Two electrons in an oblate quantum dot

Two electrons in a trap with frequencies 1, 1 and 1.2 have the relative Hamiltonian H = p² + ¼[x² + y² + 1.44z²] + λ/r on ℝ³, in oscillator units, with λ = 4. E₁ ≤ E₂ ≤ … are its triplet levels that are even in z, with angular momentum 1 about that axis.

Bounds, including ρ, are rounded outwards (lower ones down, upper ones up). Gaps come from the printed numbers.

At λ = 0, the levels 1.2(i + ½) + (j + 1), with i even and j = 1, 3, …, begin with 2.6 at (0, 1), 4.6 at (0, 3), 5 at (2, 1), 6.6 at (0, 5) and 7 at (2, 3). The tangent 4/r ≥ 6/2.56 − 2r²/2.56³ takes 0.4768 off each squared trap frequency, leaving modes 0.9814 and 0.7233. So E₁ ≥ 4.281 from 2.3438 + 0.5 × 0.9814 + 2 × 0.7233 and E₂ ≥ 5.727 from 2.3438 + 0.5 × 0.9814 + 4 × 0.7233.

Trial functions are rᵏ Y(l, m = 1) exp(−0.275r²), with θ the angle from the z axis and |l| ≤ k ≤ D. H sends rᵏ to [l(l + 1) − k(k + 1)]rᵏ⁻² + λrᵏ⁻¹ + (1.1k + 1.65)rᵏ + (−0.0525 + 0.11 cos²θ)rᵏ⁺², and between l = 1, 3 and 5, cos²θ has diagonal 1/5, 7/15, 19/39 and couplings √(8/175) and √(40/693).

Levels rise with λ, and if Eₙ₊₁ ≥ ρ, a state with mean η < ρ and variance σ² proves Eₙ ≥ η − σ²/(ρ − η). So start from E₅ ≥ 7, and raise λ while the Ritz value of E₄ (D = 28) stays under that.
λ | Ritz values just below η | η − σ²/(ρ − η) | from here on
0.8 | 3.02, 4.96, 5.32 | 6.9266 − (5.3×10⁻²⁶)/(7 − 6.9266) | E₄ ≥ 6.926

At λ = 4, take ρ = 6.926. On the lowest three Ritz vectors, each negative eigenvalue μ of H − ρ against (H − ρ)² gives one of Lehmann's lower bounds ρ + 1/μ, from E₃ down. E₁'s gap is relative to its Coulomb shift 1.93.
D | functions | E₃ | E₂ | E₁ | σ² for E₁ | gap | time
4 | 6 | [6.38, 6.62] | [6.12, 6.30] | [4.53085, 4.53153] | 0.0014 | 0.035% | 10 ms
6 | 12 | [6.5922, 6.5967] | [6.2575, 6.2615] | [4.5312250, 4.5312300] | 1.2×10⁻⁵ | 0.00026% | 10 ms
8 | 20 | [6.596333, 6.596380] | [6.260886, 6.260936] | [4.531228143, 4.531228174] | 7.2×10⁻⁸ | 1.6×10⁻⁶% | 10 ms
For E₁ alone, ρ = 5.727 would have served too. E₁'s trial state has weights 0.9905, 0.0095 in l = 1, 3, and under 0.0001 in each other l.